Density-matrix bounds for HBF⁻ as F–B–H bends, (10e, 8o)

The model geometry is Cs, with these bond lengths in Å: B–F 1.39; B–H 1.32. Angle: H–B–F 102°. From there the angle F–B–H is set to θ = 75°, 90°, 105°, 120°, 135°, 150°, 165° and 180°. At each point H is the Coulomb Hamiltonian of 10 electrons in the 8 natural orbitals of a ¹A′ CASSCF/STO-3G solution, with 3 inner orbitals (3 a′) kept full. This finite model is defined by its integrals in double precision, and its lower bounds say nothing about the continuum.

Orbitals at 105° (Cs labels; main atomic weights):
1 (a′): F 2p
2 (a″): F 2pπ
3 (a′): σ(B–F, B–H); F 2p 46%, H 1s 22%, B 2s 20%
4 (a′): σ(B–F, B–H); H 1s 38%, B 2p 30%, F 2p 29%
5 (a′): on B; B 2s 52%, B 2p 44%
6 (a″): B 2pπ
7 (a′): σ*(B–F, B–H); B 2p 66%, H 1s 24%
8 (a′): σ*(B–F, B–H); B 2p 42%, B 2s 25%, H 1s 15%

E(θ) is H's lowest singlet eigenvalue, in millihartree (mEh) from −122.684 hartree. The correlation energy will mean its depth below the restricted Hartree–Fock solution of H that is reached from Φ, the closed-shell determinant of these orbitals with most weight in that state. How do the lower bounds hold up along this path, and do MP2 or coupled cluster fall below them?

Energy bounds are rounded outwards (lower ones down, upper ones up), and MP2, CCSD and CCSD(T) energies towards E. The bounds' gaps, and the percentages that follow, come from the printed numbers.

⟨H⟩ is linear in the one- and two-electron density matrices (the moments), so its minimum under conditions that every state obeys is a lower bound, here certified in interval arithmetic. The minimizing moments are called the optimum. With annihilators a, occupations n = a†a and their total N, ⟨B†B⟩ ≥ 0 for any linear combination B of monomials aa (D), a†a† (Q) or a†a (G). For aaa (T1) or a†aa (T2), the three-electron terms cancel in ⟨B†B + BB†⟩ ≥ 0. The moments are spin-invariant, and obey the sum rules ⟨X(N − 10)⟩ = ⟨XS_z⟩ = 0 for X = 1 or a†a.

Full CI gives the trial state Ψ (¹A′), which is numerically exact, so the gaps below are the lower bounds' own slack.
θ | natural occupations | weight of Φ | correlation energy | E ≤
75° | 2.00 1.98 1.98 1.97 1.94 0.07 0.04 0.02 | 0.94 | 72.0 | −32.881
90° | 2.00 1.98 1.98 1.98 1.93 0.07 0.03 0.02 | 0.94 | 69.1 | −70.027
105° | 2.00 1.98 1.98 1.98 1.92 0.08 0.03 0.03 | 0.93 | 68.9 | −71.817
120° | 2.00 1.99 1.98 1.98 1.91 0.10 0.03 0.03 | 0.93 | 70.4 | −49.226
135° | 2.00 1.99 1.98 1.97 1.87 0.14 0.04 0.02 | 0.90 | 73.5 | −8.768
150° | 2.00 1.99 1.98 1.97 1.76 0.24 0.05 0.02 | 0.85 | 77.3 | 43.194
165° | 2.00 1.99 1.97 1.97 1.42 0.59 0.05 0.02 | 0.68 | 78.8 | 91.702
180° | 1.99 1.99 1.98 1.97 1.01 1.01 0.04 0.02 | 0.48 | 79.6 | 109.822

Lower bounds, with each gap as a share of the correlation energy:
θ | DQ | DQG | DQG+T1 | DQG+T1+T2
75° | −225.4 (267%) | −42.80 (14%) | −36.46 (5.0%) | −33.106 (0.31%)
90° | −244.3 (252%) | −79.53 (14%) | −73.78 (5.4%) | −70.227 (0.29%)
105° | −242.6 (248%) | −81.66 (14%) | −75.91 (5.9%) | −72.028 (0.31%)
120° | −223.2 (247%) | −59.69 (15%) | −53.75 (6.4%) | −49.476 (0.36%)
135° | −192.9 (251%) | −20.31 (16%) | −13.91 (7.0%) | −9.098 (0.45%)
150° | −162 (265%) | 29.72 (17%) | 37.03 (8.0%) | 42.710 (0.63%)
165° | −148 (304%) | 77.11 (19%) | 84.63 (9.0%) | 91.121 (0.74%)
180° | −151 (328%) | 95.99 (17%) | 103.42 (8.0%) | 109.477 (0.43%)
mean seconds | 0.1 | 0.2 | 0.5 | 4.4

Next is the DQG optimum, uncertified. An eigenvalue is the least value of a condition's mean square over B with coefficients of norm 1 (– if above −10⁻⁵). At 165° and 180° another singlet is so close that the optimum may resemble a mixture of states.
θ | DQG gap | largest difference from Ψ's occupations | T1 eigenvalue | T2 eigenvalue | gap closed by T1
75° | 9.919 | 0.022 | −0.011 | −0.017 | 64%
90° | 9.503 | 0.025 | −0.0093 | −0.014 | 61%
105° | 9.843 | 0.030 | −0.0081 | −0.013 | 58%
120° | 10.464 | 0.038 | −0.0083 | −0.013 | 57%
135° | 11.542 | 0.055 | −0.0096 | −0.014 | 55%
150° | 13.474 | 0.074 | −0.013 | −0.018 | 54%
165° | 14.592 | 0.054 | −0.019 | −0.030 | 52%
180° | 13.832 | 0.15 | −0.014 | −0.022 | 54%

At 105°, Ψ has the leading weights |22222000⟩ 0.935, |22220200⟩ 0.030, |22112011⟩ 0.0045 (digits are occupations of that point's natural orbitals, in order). The DQG optimum violates T1, for example on orbitals 5 [on B], 6 [B 2pπ] and 7 [σ*(B–F, B–H)]. For B = a₇↑a₆↑a₅↑ (braces are anticommutators), {B†, B} = n₅↑n₆↑n₇↑ + (1−n₅↑)(1−n₆↑)(1−n₇↑) = 1 − n₅↑ − n₆↑ − n₇↑ + n₅↑n₆↑ + n₅↑n₇↑ + n₆↑n₇↑ has the mean 0.0016 in Ψ, but −0.0016 in that optimum. Alone, this inequality gives E ≥ −81.58, closing 0.8% of the gap.

That optimum also violates T2, for example on orbitals 3, 4 [σ(B–F, B–H)], 5 [on B] and 7, 8 [σ*(B–F, B–H)]. Take B₁ = a†₃↓a₅↑a₄↓ and B₂ = a†₈↓a₇↓a₅↑.
rounded mean of | Ψ | DQG
{B₁†, B₁} = (1−n₃↓)n₄↓n₅↑ + n₃↓(1−n₄↓)(1−n₅↑) = n₃↓ − n₃↓n₄↓ − n₃↓n₅↑ + n₄↓n₅↑ | 0.0088 | 0.0130
{B₂†, B₂} = n₅↑n₇↓(1−n₈↓) + (1−n₅↑)(1−n₇↓)n₈↓ | 0.0102 | −0.0001
{B₁†, B₂} = −[n₅↑ + (1−n₅↑)]a†₄↓a†₈↓a₇↓a₃↓ = −a†₄↓a†₈↓a₇↓a₃↓ | 0.0051 | 0.0058
The last column's −0.0001 for B₂ is already impossible, and the cross term makes it worse. For B = B₁ − 2B₂, ⟨B†B + BB†⟩ = 0.0130 − 4×0.0001 − 4×0.0058 = −0.0106, against 0.0292 in Ψ. Alone, this 2×2 block gives E ≥ −81.58, closing 0.8% of the gap.

At 165°, where the DQG gap is largest in mEh, Ψ has the leading weights |22222000⟩ 0.680, |22220200⟩ 0.280, |22202020⟩ 0.0055. The DQG optimum violates T1, for example on orbitals 4 [σ(B–H)], 5 [on B] and 6 [B 2pπ]. Take B₁ = a₆↑a₅↑a₄↓ and B₂ = a₆↑a₅↓a₅↑.
rounded mean of | Ψ | DQG
{B₁†, B₁} = n₄↓n₅↑n₆↑ + (1−n₄↓)(1−n₅↑)(1−n₆↑) = 1 − n₄↓ − n₅↑ − n₆↑ + n₄↓n₅↑ + n₄↓n₆↑ + n₅↑n₆↑ | 0.0083 | 0.0068
{B₂†, B₂} = n₅↑n₅↓n₆↑ + (1−n₅↑)(1−n₅↓)(1−n₆↑) | 0.0057 | −0.0003
{B₁†, B₂} = −[n₅↑n₆↑ − (1−n₅↑)(1−n₆↑)]a†₄↓a₅↓ = (1 − n₅↑ − n₆↑)a†₄↓a₅↓ | 0.0008 | 0.0071
The last column's −0.0003 for B₂ is already impossible, and the cross term makes it worse. For B = B₁ − B₂, ⟨B†B + BB†⟩ = 0.0068 − 0.0003 − 2×0.0071 = −0.0077, against 0.0124 in Ψ. Alone, this 2×2 block gives E ≥ 77.19, closing 0.5% of the gap.

That optimum also violates T2, for example on orbitals 5 [on B] and 6 [B 2pπ]. For B = a†₆↓a₆↑a₅↑, {B†, B} = n₅↑n₆↑(1−n₆↓) + (1−n₅↑)(1−n₆↑)n₆↓ = n₆↓ + n₅↑n₆↑ − n₅↑n₆↓ − n₆↑n₆↓ has the mean 0.004 in Ψ, but −0.004 in that optimum. Alone, this inequality gives E ≥ 77.17, closing 0.4% of the gap.

At 180°, Ψ has the leading weights |22222000⟩ 0.483, |22220200⟩ 0.483, |22202020⟩ 0.0037. The DQG optimum violates T1, for example on orbitals 3 [σ(B–F, B–H)], 5, 6 [B 2pπ] and 7 [σ*(B–F, B–H)]. Take B₁ = a₇↓a₆↑a₅↑ and B₂ = a₆↑a₅↑a₃↓.
rounded mean of | Ψ | DQG
{B₁†, B₁} = n₅↑n₆↑n₇↓ + (1−n₅↑)(1−n₆↑)(1−n₇↓) = 1 − n₅↑ − n₆↑ − n₇↓ + n₅↑n₆↑ + n₅↑n₇↓ + n₆↑n₇↓ | 0.002 | 0.009
{B₂†, B₂} = n₃↓n₅↑n₆↑ + (1−n₃↓)(1−n₅↑)(1−n₆↑) | 0.004 | 0.005
{B₁†, B₂} = [n₅↑n₆↑ − (1−n₅↑)(1−n₆↑)]a†₇↓a₃↓ = −(1 − n₅↑ − n₆↑)a†₇↓a₃↓ | 0.001 | 0.014
In the last column the cross term's size exceeds the Cauchy–Schwarz limit √(0.009×0.005) = 0.007. For B = B₁ − B₂, ⟨B†B + BB†⟩ = 0.009 + 0.005 − 2×0.014 = −0.014, against 0.004 in Ψ. Alone, this 2×2 block, the better of two tried, gives E ≥ 96.74, closing 5.4% of the gap.

MP2, CCSD (iterated from the CISD amplitudes) and CCSD(T) are floating-point values for the same H, on the restricted Hartree–Fock solution that Φ relaxes to.
θ | HOMO–LUMO gap (hartree) | MP2 | CCSD | CCSD(T)
75° | 0.53 | −10.0 | −29.4 | −32.29
90° | 0.52 | −47.9 | −66.8 | −69.52
105° | 0.50 | −49.3 | −68.7 | −71.35
120° | 0.48 | −25.3 | −46.0 | −48.74
135° | 0.45 | 18.0 | −5.3 | −8.18
150° | 0.42 | 74.7 | 47.2 | 44.05
165° | 0.42 | 126.9 | 97.1 | 93.18
180° | 0.42 | 145.8 | 117.2 | 112.5
All the values shown lie above the upper bounds, and so above E.

One point's lower bound and another's upper bound enclose E(180°) − E(105°), which the trial energies put at 181.639.
conditions | at least | at most | width over that
DQG | 95.99 − (−71.817) = 167.807 | 109.822 − (−81.66) = 191.482 | 13%
DQG+T1 | 103.42 − (−71.817) = 175.237 | 109.822 − (−75.91) = 185.732 | 5.8%
DQG+T1+T2 | 109.477 − (−71.817) = 181.294 | 109.822 − (−72.028) = 181.85 | 0.31%
DQG+T1+T2 proves that 105° is the lowest of these points in this orbital space, whereas DQG+T1 cannot rule out 90°.